Is Seidl's plan optimal for three particles with a Lorentzian repulsion?

On a continuous line, the unit cells from x = 0 to 12 have constant densities ρ = A 0.15, B 0.2, C 0.2, D 0.3, E 0.35, F 0.5, G 0.35, H 0.3, J 0.2, K 0.2, L 0.15, M 0.1. Pairs at distance d repel with w = 9/(d² + 9). V is the least mean repulsion of any plan, a joint distribution of the 3 positions with density ρ.

Bounds on V are rounded outwards (lower ones down, upper ones up), and percentages come from the printed numbers. Numbers after “at least” are rounded down, and those after “within” up, as is the constant κ.

With ∫xρ = 17.1 and ∫x²ρ = 121.80, the mean d² of a pair is at most (121.80 − 292.41/3) ≈ 24.3, which would need a fixed centre of mass. As w is falling and convex in d², V ≥ 0.810.

The running totals of ρ are 0.15, 0.35, 0.55, 0.85, 1.2, 1.7, 2.05, 2.35, 2.55, 2.75, 2.9, 3. Seidl's plan puts particles where they reach t, t + 1 and t + 2, for t uniform in (0, 1), moving linearly through
t | positions | repulsion, at the unrounded positions
0 | 0, 4.43, 6.86 | 1.079
0.05 | 0.33, 4.57, 7 | 1.106
0.15 | 1, 4.86, 7.33 | 1.155
0.2 | 1.25, 5, 7.5 | 1.168
0.35 | 2, 5.3, 8 | 1.205
0.55 | 3, 5.7, 9 | 1.205
0.7 | 3.5, 6, 9.75 | 1.168
0.75 | 3.67, 6.14, 10 | 1.155
0.85 | 4, 6.43, 10.67 | 1.106
0.9 | 4.14, 6.57, 11 | 1.079
1 | 4.43, 6.86, 12 | 0.994
Integrating over t gives V ≤ 1.150728. The plan would be optimal if w were convex in d, but w is concave below d ≈ 1.73. The tangent at d = 3 stays under w down to 0, and using it on that stretch makes w convex and gives V ≥ 1.145091. The two differ because neighbours come within 2.43.

A plan on cell centres becomes a continuous one, with the same distances, when all particles slide together across their cells. This one gives V ≤ 1.176:
probability | cells | d | repulsion, rounded
0.05 | AEG | 4, 6, 2 | 0.3600 + 0.2000 + 0.6923 = 1.2523
0.1 | AEH | 4, 7, 3 | 0.3600 + 0.1552 + 0.5000 = 1.0152
0.05 | BEH | 3, 6, 3 | 0.5000 + 0.2000 + 0.5000 = 1.2000
0.15 | BFH | 4, 6, 2 | 0.3600 + 0.2000 + 0.6923 = 1.2523
0.2 | CFJ | 3, 6, 3 | 0.5000 + 0.2000 + 0.5000 = 1.2000
0.15 | DFK | 2, 6, 4 | 0.6923 + 0.2000 + 0.3600 = 1.2523
0.05 | DGK | 3, 6, 3 | 0.5000 + 0.2000 + 0.5000 = 1.2000
0.1 | DGL | 3, 7, 4 | 0.5000 + 0.1552 + 0.3600 = 1.0152
0.05 | EGL | 2, 6, 4 | 0.6923 + 0.2000 + 0.3600 = 1.2523
0.1 | EGM | 2, 7, 5 | 0.6923 + 0.1552 + 0.2647 = 1.1122

For a lower bound, take any plan and round each coordinate up or down at random, independently and without bias, to a mesh of spacing h. That adds a variance of h²/6 on average, so if w″ ≤ κ the repulsion rises by at most κh²/6 for each pair, or κh²/2 in all. Here w″ peaks at d² = 9, and κ = 0.0556 suffices. Whatever the plan, each cell's weight goes equally to its ends, giving node occupations m. So for any potential u on the nodes, the rounded plan costs at least the mesh bound, Σmu + min(repulsion − Σu), minimized over all their configurations. For h = 1, with an optimal u rounded:
x = 0, 1, 2, 3, 4, 5, 6, 7, 8, 9, 10, 11, 12: m = 0.075, 0.175, 0.2, 0.25, 0.325, 0.425, 0.425, 0.325, 0.25, 0.2, 0.175, 0.125, 0.05; u = 0.127, 0.267, 0.452, 0.657, 0.894, 0.991, 1.043, 0.946, 0.709, 0.452, 0.267, 0.127, 0
Rounded down, Σmu is 2.1036 and the minimum is −0.9521, with particles at 4, 7 and 12.

Finer meshes, with upper bounds from sliding plans across cells of side h (the best of which stands for V in gap/V), give
h | nodes | mesh bound | κh²/2, rounded up | V ≥ | V ≤ | gap/V | time
1 | 13 | 1.151 | 0.028 | 1.123 | 1.176 | 4.6% | 0.01 s
1/2 | 25 | 1.1516 | 0.0070 | 1.1446 | 1.1556 | 0.96% | 0.01 s
1/4 | 49 | 1.1508 | 0.0018 | 1.1490 | 1.1522 | 0.28% | 0.03 s
1/8 | 97 | 1.15076 | 0.00044 | 1.15032 | 1.15108 | 0.066% | 0.09 s
1/16 | 193 | 1.150743 | 0.000109 | 1.150634 | 1.150807 | 0.015% | 0.5 s
1/32 | 385 | 1.150728 | 0.000028 | 1.150700 | 1.150751 | 0.0044% | 4 s

The best of these bounds are 1.150700 ≤ V ≤ 1.150728, so Seidl's plan is within 0.0025%, but not proved optimal. Changing the range in w = s/(d² + s), and taking the better of the mesh h = 1/16 and the bounds from Seidl's plan:
s | V ≥ | V ≤ | Seidl's plan | which is
1 | 0.2244 | 0.2245 | 0.2245 | optimal, as the tangent at d = 1 leaves w unchanged at all its distances
4 | 0.6923 | 0.6924 | 0.6924 | optimal, as the tangent at d = 2 leaves w unchanged at all its distances
25 | 1.80160 | 1.80171 | 1.81028 | too high by at least 0.47%
81 | 2.4042 | 2.4044 | 2.4397 | too high by at least 1.4%